Two unequal rooms joined by three doors

The hard box 0 < x < 20, 0 < y < 11 has a thin hard wall at x = 12, open for 0 < y < 1, 4 < y < 5 and 7 < y < 10. Bound the lowest levels of the continuum −∇².

Bounds, including those on the lowest level's shift, are rounded outwards (lower ones down, upper ones up). Gaps, percentages and the shift come from the printed numbers.

Without the wall, the first levels are 521π²/48400 = 0.1062 and 221π²/12100 = 0.1803. With the doors shut, the first is 265π²/17424 = 0.150106. At energy E, the mode sin qy with q = mπ/11 has κ = √(q² − E), and with unit value at the wall and zero at both ends, its slope drops there by D = κ(coth 12κ + coth 8κ).

Weinstein's method lowers the levels by relaxing ψ = 0 on the wall to the single condition ∫gψ dy = 0. Take g = 1 on (1, 1.25), 3 on (1.25, 3.75), 9 on (3.75, 4), 9 on (5, 5.25), 5 on (5.25, 6.75), 12 on (6.75, 7), 6 on (10, 10.25) and 1 on (10.25, 11), so that G = ∫g sin qy dy = [cos(q) + 2 cos(5q/4) + 6 cos(15q/4) − 9 cos(4q) + 9 cos(5q) − 4 cos(21q/4) + 7 cos(27q/4) − 12 cos(7q) + 6 cos(10q) − 5 cos(41q/4) − cos(11q)]/q. At E = 0.147:

m | κ | D | G | G²/D ≤
1 | 0.255799i | −3.678 | 19.724 | −105.7
2 | 0.4234 | 0.8478 | 4.191 | 20.8
3 | 0.7662 | 1.532 | −3.409 | 7.6
4 | 1.076 | 2.152 | 3.627 | 6.2
5 | 1.3756 | 2.751 | 4.226 | 6.5
6 | 1.670 | 3.340 | −8.569 | 22.0
7 | 1.962 | 3.924 | 1.022 | 0.3
8 | 2.2524 | 4.505 | 1.351 | 0.5
9 | 2.5416 | 5.083 | 0.146 | 0.1
10 | 2.830 | 5.660 | −3.199 | 1.9

The later terms add at most 19.4, for a total of at most −20.4. A negative total means that the constraint removes the one level below E, so λ₁ ≥ 0.147. From above, let ψ solve −∇²ψ = Eψ in each room. Across the doors it is piecewise linear, with 0 at the ends and 0 at 0.5, 3 at 4.5, 5 at 7.5, 6 at 8.5 and 4 at 9.5. Its transform is F = [−6 sin(4q) + 12 sin(9q/2) − 6 sin(5q) − 10 sin(7q) + 9 sin(15q/2) + 3 sin(17q/2) + 6 sin(19q/2) − 8 sin(10q)]/q². At E = 0.149:

m | κ | D | F | F²D ≤
1 | 0.2596787i | −10.346 | 9.7511 | −983.7
2 | 0.42103 | 0.8431 | −10.866 | 99.6
3 | 0.7649 | 1.530 | 7.659 | 89.8
4 | 1.075 | 2.150 | −3.323 | 23.8
5 | 1.375 | 2.750 | −3.398 | 31.8
6 | 1.6696 | 3.339 | 6.622 | 146.5
7 | 1.9616 | 3.923 | −2.7563 | 29.9
8 | 2.252 | 4.504 | −0.390 | 0.7
9 | 2.541 | 5.082 | −0.572 | 1.7
10 | 2.830 | 5.660 | 0.504 | 1.5

The later terms add at most 130.7, for a total of at most −427.7. This has the sign of ∫|∇ψ|² − Eψ², so λ₁ ≤ 0.149. With several functions of each kind the sums become matrices, whose negative eigenvalues count the levels. The first row below starts afresh, with a constant g on each piece of wall and a single hat function in each door, and later rows subdivide these, most finely near the wall's tips.

functions g, ψ | λ₁ | λ₂ | λ₃ | λ₄ | λ₁'s gap/shift | time
3, 3 | 0.1470 to 0.1486 | 0.2254 to 0.2304 | 0.3419 to 0.3487 | 0.3876 to 0.3917 | 70% | 0.1 s
15, 10 | 0.14769 to 0.14799 | 0.2275 to 0.2286 | 0.3447 to 0.3460 | 0.3903 to 0.3908 | 13% | 0.2 s
28, 23 | 0.147794 to 0.147868 | 0.2278 to 0.2282 | 0.3451 to 0.3455 | 0.3904 to 0.3906 | 3.3% | 0.3 s
57, 52 | 0.1478263 to 0.1478328 | 0.2279 to 0.2281 | 0.3453 to 0.3454 | 0.3905 to 0.3906 | 0.29% | 0.6 s

The shift of λ₁ from the shut room is 0.002273 to 0.002280, and the table divides by the first. That is 5.2% of what removing the wall would give, with 45% of it open.